The monomer–dimer gas on a two-dimensional net with coordination 4 and 6

The infinite net has sites A, B and C in each cell (r₁,r₂). The bonds are A–B(−1,−1), A–B(−1,1), A–C, A–C(0,−1), B–C, B–C(0,−1), C–C(0,1) and their translates, where a bare letter means cell 0. Dimers cover bonds, no two sharing a site, with activity z = 1. Bound the pressure p = lim (ln Z)/N per site.

Bounds are rounded outwards (lower ones down, upper ones up). Gaps and percentages come from the printed numbers.

By Heilmann–Lieb the matching polynomial's roots are real, with squares x ≤ 4(6 − 1) = 20. So p is the mean of g(x) = ½ ln(1 + x), whose derivatives alternate in sign. By Godsil, ⟨xᵏ⟩ counts closed walks of length 2k on the tree of self-avoiding paths.

From A or B, the paths of 1, 2, … steps number 4, 16, 62, 212, 726, and the closed walks of 2, 4, … steps 4, 4² + 2×3 + 2×5 = 32, 4³ + 2×4×16 + 2×3² + 2×5² + 62 = 322, then 3606 and 42804.
From C, the paths of 1, 2, … steps number 6, 22, 70, 250, 902, and the closed walks of 2, 4, … steps 6, 6² + 4×3 + 2×5 = 58, 6³ + 2×6×22 + 4×3² + 2×5² + 70 = 636, then 7414 and 89716.
With two rings of 3 bonds per cell, the mean first departs from that on the tree of all non-reversing paths at k = 3: 1292/3 − 6×2/3 = 1280/3.

For k = 0, 1, …, the moments mₖ = ⟨xᵏ⟩ begin 1, 14/3, 122/3, 1280/3, 14626/3, 175324/3, 2166920/3, 27360032/3. The means of (20 − x)xᵏ begin 46/3, 158/3, 1160/3, 3658, 117196/3, 446520.

A Gauss, Radau or Lobatto rule replaces the spectrum by a few weighted nodes with the same moments up to order K, fixing none, one or both ends of x's range as nodes. The others are the roots of a polynomial that is orthogonal under the weight which vanishes at those ends. The rule integrates a Hermite interpolant of g, whose remainder has one sign, so rules with a node at 0 give lower bounds and the others upper bounds.
K = 1: Lobatto gives (23/30) g(0) + (7/30) g(20), so p ≥ 0.355.
   Gauss gives g(14/3), so p ≤ 0.868.
K = 2: Radau gives (85/183) g(0) + (98/183) g(61/7), so p ≥ 0.608.
   Radau gives 0.92563 g(79/23) + (85/1143) g(20) ≈ 0.6894 + 0.1132, so p ≤ 0.803.
K = 3: Lobatto gives 0.4080 g(0) + 0.5667 g(580/79) + 0.02530 g(20) ≈ 0 + 0.6011 + 0.0385, so p ≥ 0.639.
   Gauss, from the roots of 85x² − 1066x + 1518, gives 0.6731 g(1.638) + 0.3269 g(10.90) ≈ 0.3265 + 0.4048, so p ≤ 0.732.
K = 4: Radau, from the roots of 759x² − 12151x + 36493, gives 0.29196 g(0) + 0.4792 g(4.005) + 0.22888 g(12.004) ≈ 0 + 0.3859 + 0.2936, so p ≥ 0.679.
   Radau, from the roots of 7099x² − 80381x + 97073, gives 0.62542 g(1.3745) + 0.36656 g(9.9483) + 0.008016 g(20) ≈ 0.2704 + 0.4386 + 0.0122, so p ≤ 0.722.
K = 5: Lobatto, from the roots of 97073x² − 1446782x + 3879671, gives 0.2684 g(0) + 0.4680 g(3.507) + 0.26107 g(11.397) + 0.002494 g(20) ≈ 0 + 0.3523 + 0.3286 + 0.0038, so p ≥ 0.684.
   Gauss, from the roots of 31963x³ − 627132x² + 2984411x − 2061430, gives 0.4891 g(0.8291) + 0.3387 g(6.157) + 0.1722 g(12.63) ≈ 0.148 + 0.333 + 0.225, so p ≤ 0.706.

Gaps are relative to the last row's midpoint, p ≈ 0.697, and some odd K are skipped.
K | p ≥ | p ≤ | gap/p
6 | 0.692 | 0.704 | 1.7%
7 | 0.6939 | 0.6996 | 0.82%
8 | 0.6960 | 0.6990 | 0.43%
10 | 0.69691 | 0.69777 | 0.12%
12 | 0.69716 | 0.69742 | 0.037%
13 | 0.69719 | 0.69734 | 0.022%
These rules and 13 exact moments took 2 s. The Mayer series begins 7/3 − 61/6 + 640/9 − 7313/12 ≈ −546.1, with growing terms. At K = 8, knowing only x ≤ 40 gives p ≤ 0.6994, and having no ceiling p ≤ 0.6996, which multiply the gap by 1.1 and 1.2.

The covered share of the sites is ρ = ⟨zx/(1 + zx)⟩. Its derivatives in x alternate too, and the rules without the top node are Padé approximants. These are the first few.
ρ ≤ 14z/(3 + 14z) ≤ 0.8236
ρ ≥ 98z/(21 + 183z) ≥ 0.4803
ρ ≤ (1190z + 4554z²)/(255 + 3198z + 4554z²) ≤ 0.7174
ρ ≥ (10626z + 77516z²)/(2277 + 36453z + 109479z²) ≥ 0.5947
ρ ≤ (447482z + 4880362z² + 6184290z³)/(95889 + 1881396z + 8953233z² + 6184290z³) ≤ 0.6727
K = 13 gives 0.6445 ≤ ρ ≤ 0.6456. The Bethe approximation, which ignores rings, gives p ≈ 0.6986, and that lies 0.18% of p above the upper bound.